Where the heavier nuclei go in HeH₄⁵⁺ as an uneven chain

Sites 1–5 are fixed on the z axis at 0, 0.7, 1.75, 2.8 and 3.5. Arrangement I has He on 1; II has He on 2; III has He on 3. The other sites hold protons. An electron in ℝ³ has H = −½Δ − Σ Zᵢ/rᵢ in atomic units, Zᵢ being the 5 charges and rᵢ its distances to them. How do I, II and III rank by the ground energy E, and by E + U with the nuclear repulsion U?

Bounds are rounded outwards (lower ones down, upper ones up). Differences and the percentage come from the printed bounds.

First, each one's point group, its repulsion, and the upper bound from an atomic orbital exp(−Zᵢrᵢ) on the best site:
I (C∞v): U = 3/0.7 + 2/1.05 + 3/1.75 + 1/2.1 + 3/2.8 + 2/3.5 is in [10.023809, 10.023810]. Site 1 feels the potential 1/0.7 + 1/1.75 + 1/2.8 + 1/3.5 ≈ 2.64, and gives E ≤ −4.43.
II (C∞v): U = 3/0.7 + 3/1.05 + 2/1.75 + 2/2.1 + 3/2.8 + 1/3.5 is in [10.595238, 10.595239]. Site 2 feels the potential 1/0.7 + 1/1.05 + 1/2.1 + 1/2.8 ≈ 3.21, and gives E ≤ −4.96.
III (D∞h): U = 2/0.7 + 4/1.05 + 4/1.75 + 1/2.1 + 2/2.8 + 1/3.5 is in [10.428571, 10.428572]. Site 3 feels the potential 2/1.05 + 2/1.75 ≈ 3.05, and gives E ≤ −4.95.

By Lieb's monotonicity theorem, E can't fall if none of the 10 distances shrinks. No matching of equal nuclei does that for any two of I, II and III.

Write E = −k²/2. Relative to −½Δ + k²/2, each k/rᵢ has the eigenvalue 1/n on the nth shell of Sturmians (hydrogen orbitals with exponent k) about its site. Raising these to 1/(N+1) past shell N can only strengthen the attraction, and dropping them only weaken it, so finite matrices enclose E (Birman–Schwinger). The table has these enclosures, and how many of the 3 pairs they order.
N | I | II | III | by E | by E+U | time
2 | [−6.15, −3.55] | [−6.25, −3.82] | [−5.93, −3.66] | 0 | 0 | 30 ms
4 | [−5.10, −4.22] | [−5.35, −4.60] | [−5.20, −4.75] | 0 | 0 | 30 ms
6 | [−4.87, −4.54] | [−5.18, −4.92] | [−5.11, −4.99] | 2 | 0 | 50 ms
8 | [−4.81, −4.66] | [−5.13, −5.02] | [−5.089, −5.038] | 2 | 2 | 70 ms
12 | [−4.774, −4.731] | [−5.105, −5.072] | [−5.077, −5.059] | 2 | 3 | 0.1 s

N = 12 leaves open II/III in E. The ground state is invariant under its point group, and the same shells give a floor ρ under the second invariant level. So an invariant Gaussian trial function with variance σ² has Temple's E ≥ ⟨H⟩ − σ²/(ρ − ⟨H⟩).
II: 255 functions (8.7 s) give E ≤ ⟨H⟩ ≤ −5.093335 and σ² ≤ 0.000155; with ρ = −3.78, E(II) ≥ −5.093335 − 0.000155/1.313335 ≥ −5.09346.
III: 140 functions (4.5 s) give E ≤ ⟨H⟩ ≤ −5.0703814 and σ² ≤ 0.000125; with ρ = −3.07, E(III) ≥ −5.0703814 − 0.000125/2.0003814 ≥ −5.070444.

With the best bounds above, the differences in E are III − II in [0.02289, 0.02308] and I − III in [0.296, 0.340]. So II < III < I. The widest enclosure is 13% of the least difference between II and I, 0.319335. The differences in E + U are III − I in [0.065, 0.109] and II − III in [0.14358, 0.14378]. So I < III < II.